The zero-point energy of springs on an open chain of four sites

Each site has a position x and a momentum p = −i∂/∂x. Enclose the lowest eigenvalue E₀ of
  (a) 2H = Σ pᵢ² + 4x₁² + 4x₂² + 4x₃² + 3x₄² + 4(x₁ − x₂)² + 3(x₂ − x₃)² + 3(x₃ − x₄)²
  (b) 2H = Σ pᵢ² + x₁² + x₂² + x₃² + x₄² + 3(x₁ − x₂)² + 3(x₂ − x₃)² + 3(x₃ − x₄)²
  (c) 2H = Σ pᵢ² + 2x₁² + 2x₂² + 2x₃² + 2x₄² + 3(x₁ − x₂)² + 3(x₂ − x₃)² + 3(x₃ − x₄)²

Bounds are rounded outwards (lower ones down, upper ones up), and the rounded matrix W has its diagonal lowered where the proof needs it. Percentages come from the rounded numbers as printed.

(a) The potential is xᵀKx/2, with K = [[8, −4, 0, 0], [−4, 11, −3, 0], [0, −3, 10, −3], [0, 0, −3, 6]]. Dropping the springs gives E₀ ≥ 3 + √3/2 ≥ 3.8660, and a product of Gaussians gives E₀ ≤ ½Σ√Kᵢᵢ = √2 + √6/2 + √10/2 + √11/2 ≤ 5.8785. The exact answer is ½ tr √K, so let W be a rounded, symmetric √K. With A = ∇ + Wx and R = K − W², 2H = A†·A + ΣWᵢᵢ + xᵀRx. If R is diagonally dominant then R ⪰ 0, and ½ tr W is a lower bound. The energy of the state exp(−xᵀWx/2) exceeds that by ¼ tr(RW⁻¹), which is at most (tr R)/(4w) if W ⪰ w > 0.

Keeping only the diagonal and the bonds, take W = [[2.6, −0.7, 0, 0], [−0.7, 3.1, −0.5, 0], [0, −0.5, 2.9, −0.6], [0, 0, −0.6, 2.2]].
Then R = [[0.75, −0.01, −0.35, 0], [−0.01, 0.65, 0, −0.3], [−0.35, 0, 0.98, 0.06], [0, −0.3, 0.06, 0.8]], whose diagonal dominates by 0.39, 0.34, 0.57, 0.44. So E₀ ≥ 5.4. Gershgorin's discs give w = 1.6, and E₀ ≤ 5.4 + 3.18/(4·1.6) = 1887/320 ≤ 5.8969, which does not improve on the earlier upper bound.

Take W = [[2.72, −0.68, −0.06, −0.02], [−0.68, 3.18, −0.48, −0.04], [−0.06, −0.48, 3.04, −0.56], [−0.02, −0.04, −0.56, 2.34]].
Then R = [[0.1352, −0.0176, 0.008, 0.0404], [−0.0176, 0.1932, −0.0776, −0.0616], [0.008, −0.0776, 0.2108, −0.0076], [0.0404, −0.0616, −0.0076, 0.2088]], whose diagonal dominates by 0.0692, 0.0364, 0.1176, 0.0992. So E₀ ≥ 5.64. Gershgorin's discs give w = 1.72, and E₀ ≤ 5.64 + 0.748/(4·1.72) ≤ 5.7488.

Hence 5.64 ≤ E₀ ≤ 5.7488, a gap of 5.8% of the upper bound on what the springs add (5.7488 − 3.866 = 1.8828). Numerically (uncertified) E₀ ≈ 5.7075, so the lower bound has 62% of the slack.

(b) Now K = [[4, −3, 0, 0], [−3, 7, −3, 0], [0, −3, 7, −3], [0, 0, −3, 4]]. Without springs, E₀ ≥ 2, and a product of Gaussians gives E₀ ≤ ½Σ√Kᵢᵢ = 2 + √7 ≤ 4.6458.

Keeping only the diagonal and the bonds, take W = [[1.7, −0.7, 0, 0], [−0.7, 2.3, −0.6, 0], [0, −0.6, 2.3, −0.7], [0, 0, −0.7, 1.7]].
Then R = [[0.62, −0.2, −0.42, 0], [−0.2, 0.86, −0.24, −0.42], [−0.42, −0.24, 0.86, −0.2], [0, −0.42, −0.2, 0.62]], whose diagonal dominates by 0, 0, 0, 0. So E₀ ≥ 4. Gershgorin's discs give w = 1, and E₀ ≤ 4 + 2.96/(4·1) = 4.74, which does not improve on the earlier upper bound.

Take W = [[1.8, −0.7, −0.1, −0.05], [−0.7, 2.4, −0.65, −0.1], [−0.1, −0.65, 2.4, −0.7], [−0.05, −0.1, −0.7, 1.8]].
Then R = [[0.2575, −0.13, −0.07, 0.04], [−0.13, 0.3175, −0.02, −0.07], [−0.07, −0.02, 0.3175, −0.13], [0.04, −0.07, −0.13, 0.2575]], whose diagonal dominates by 0.0175, 0.0975, 0.0975, 0.0175. So E₀ ≥ 4.2. Gershgorin's discs give w = 0.95, and E₀ ≤ 4.2 + 1.15/(4·0.95) = 1711/380 ≤ 4.5027.

Hence 4.2 ≤ E₀ ≤ 4.5027, a gap of 12% of the upper bound on what the springs add (4.5027 − 2 = 2.5027). Numerically E₀ ≈ 4.3296, so the upper bound has 57% of the slack.

(c) Now K = [[5, −3, 0, 0], [−3, 8, −3, 0], [0, −3, 8, −3], [0, 0, −3, 5]]. Without springs, E₀ ≥ 2√2 ≥ 2.8284, and a product of Gaussians gives E₀ ≤ ½Σ√Kᵢᵢ = 2√2 + √5 ≤ 5.0645.

Keeping only the diagonal and the bonds, take W = [[1.9, −0.6, 0, 0], [−0.6, 2.5, −0.6, 0], [0, −0.6, 2.5, −0.6], [0, 0, −0.6, 1.9]].
Then R = [[1.03, −0.36, −0.36, 0], [−0.36, 1.03, 0, −0.36], [−0.36, 0, 1.03, −0.36], [0, −0.36, −0.36, 1.03]], whose diagonal dominates by 0.31, 0.31, 0.31, 0.31. So E₀ ≥ 4.4. Gershgorin's discs give w = 1.3, and E₀ ≤ 4.4 + 4.12/(4·1.3) = 135/26 ≤ 5.1924, which does not improve on the earlier upper bound.

Take W = [[2.05, −0.65, −0.1, 0], [−0.65, 2.6, −0.55, −0.1], [−0.1, −0.55, 2.6, −0.65], [0, −0.1, −0.65, 2.05]].
Then R = [[0.365, −0.0325, 0.1075, −0.13], [−0.0325, 0.505, −0.27, 0.1075], [0.1075, −0.27, 0.505, −0.0325], [−0.13, 0.1075, −0.0325, 0.365]], whose diagonal dominates by 0.095, 0.095, 0.095, 0.095. So E₀ ≥ 4.65. Gershgorin's discs give w = 1.3, and E₀ ≤ 4.65 + 1.74/(4·1.3) = 324/65 ≤ 4.9847.

Hence 4.65 ≤ E₀ ≤ 4.9847, a gap of 16% of the upper bound on what the springs add (4.9847 − 2.8284 = 2.1563). Numerically E₀ ≈ 4.8400, so the lower bound has 57% of the slack.